Ground-state bootstrap of a Kerr oscillator with two- and three-photon driving

A bosonic mode a has, with no cut-off on the number of quanta,
  H = a†²a² − 4a†a + 0.5(a†² + a²) − (a†³ + a³).
Bound its lowest eigenvalue E₀ on both sides.

Bounds, including derived ones, are rounded outwards (lower ones down, upper ones up). Widths and growth factors come from the printed numbers, and keep two significant digits.

Means are taken in a ground state, averaged over complex conjugation, so they are real. The equation of motion is
  [a, H] = 2a†a² − 3a†² + a† − 4a
For y(m, n) = ⟨a†ᵐaⁿ⟩, stationarity is the recursion
  2(m − n) y(m + 1, n + 1) + 3n y(m + 2, n − 1) − 3m y(m − 1, n + 2) − n y(m + 1, n − 1) + (m − n)(m + n − 5) y(m, n) + m y(m − 1, n + 1) + 3n(n − 1) y(m + 1, n − 2) − 3m(m − 1) y(m − 2, n + 1) − 0.5n(n − 1) y(m, n − 2) + 0.5m(m − 1) y(m − 2, n) + n(n − 2)(n − 1) y(m, n − 3) − m(m − 2)(m − 1) y(m − 3, n) = 0
Some of its first cases, as ⟨[O, H]⟩ = 0, are
  O = a: 2⟨a†a²⟩ − 3⟨a²⟩ − 3⟨a⟩ = 0
  O = a²: 4⟨a†a³⟩ − 6⟨a†a²⟩ − 6⟨a²⟩ + 2⟨a†a⟩ − 6⟨a⟩ + 1 = 0
  O = a†a²: 2⟨a†²a³⟩ + 3⟨a⁴⟩ − 6⟨a†a³⟩ − ⟨a³⟩ − 6⟨a²⟩ + ⟨a⟩ = 0
  O = a³: 6⟨a†a⁴⟩ − 9⟨a†²a²⟩ − 6⟨a³⟩ + 3⟨a†a²⟩ − 18⟨a†a⟩ + 3⟨a⟩ − 6 = 0
No operator lowers the ground energy, so ⟨O†[H, O]⟩ ≥ 0:
  O = a: −2⟨a†²a²⟩ + 3⟨a³⟩ − ⟨a²⟩ + 4⟨a†a⟩ ≥ 0
  O = a†: 2⟨a†²a²⟩ − 3⟨a³⟩ + ⟨a²⟩ − 4 ≥ 0
  O = a†a: 9⟨a³⟩ − 2⟨a²⟩ ≥ 0
  O = a²: −4⟨a†³a³⟩ + 6⟨a†a⁴⟩ − 2⟨a†a³⟩ + 6⟨a†²a²⟩ + 6⟨a³⟩ − ⟨a²⟩ ≥ 0
  O = a†²: 4⟨a†³a³⟩ − 6⟨a†a⁴⟩ + 2⟨a†a³⟩ + 18⟨a†²a²⟩ − 18⟨a³⟩ + 5⟨a²⟩ − 12 ≥ 0

For a short certificate, H equals −26 + v†Gv, where the positive pivots of G's Gaussian elimination show that it is a sum of squares:
  v = (a², a†a, a, a†, 1), G = [0.54, 0, 0.169, −1, 0.78; 0, 0.46, −0.113, −0.056, −3.22; 0.169, −0.113, 0.1, −0.28, 1.08; −1, −0.056, −0.28, 1.88, −1.024; 0.78, −3.22, 1.08, −1.024, 24.12], pivots ≈ 0.54, 0.46, 0.019, 0.0023, 0.23
So E₀ ≥ −26.

By themselves, squares O†O with O above degree 2 add nothing, since their leading terms can't cancel. They count in the rows that impose both ⟨O†O⟩ ≥ 0 and ⟨O†[H, O]⟩ ≥ 0. The table has the least and greatest ⟨H⟩ that the constraints allow, for all O up to a degree, from exactly checked semidefinite duals. The width between them is relative to 0.201, the best upper bound's gain over the best coherent state, whose energy is about −20.596.

constraints | free moments | lower | upper | width | seconds
squares only | 8 | −24.212 | none | — | 0.02
both, degree 2 | 8 | −24.208 | −3.833 | 100 | 0.03
both, degree 3 | 11 | −21.355 | −7.365 | 70 | 0.06
both, degree 4 | 14 | −20.8042 | −12.561 | 41 | 0.09
both, degree 5 | 17 | −20.796661 | −19.446 | 6.7 | 0.2
both, degree 6 | 20 | −20.796650072 | −20.762 | 0.17 | 0.3
both, degree 7 | 23 | −20.796650068 | −20.796592 | 2.9×10⁻⁴ | 0.8
both, degree 8 | 26 | −20.796650068 | −20.796650067 | 5.0×10⁻⁹ | 1

A trial state with 70 oscillator states gives E₀ ≤ −20.796650067. With constraints left out at degree 7, and a looser tolerance that alone can cost up to 3×10⁻⁹, each bound's distance from the opposite end of the best interval, [−20.796650068, −20.796650067], grows by the factor in brackets:

restriction | lower | upper
O above degree 2 only annihilates | −21.756 (×9.6×10⁸) | −6.347 (×2.5×10⁵)
O above degree 2 has at most one creation operator | −20.8002 (×3.5×10⁶) | −13.273 (×1.3×10⁵)
⟨O†[H, O]⟩ ≥ 0 only to degree 6, stationarity kept | −20.796650070 (×3.0) | −20.79620 (×7.8)
⟨O†O⟩ only to degree 6 | −20.796650069 (×2.0) | −20.783 (×240)

With ⟨H⟩ at most the trial state's energy, the constraints bound other means, beside uncertified values.

mean of | certified at degree 7 | an optimum with squares only
a†a | [5.84496, 5.84497] | 6.35
a†²a² | [34.99669, 34.99670] | 35.84
a† + a | [−2.24521, −2.24520] | −1.70
a†² + a² | [−6.66341, −6.66340] | −4.88

The best coherent state, rounded to a = −1.1 + 2.1i, gives E₀ ≤ −20.539. The ratio ⟨a†²a²⟩/⟨a†a⟩² is in [1.0243, 1.0244], so the quanta are bunched. The variance of a + a† is in [0.9855, 0.9857], below the vacuum's 1.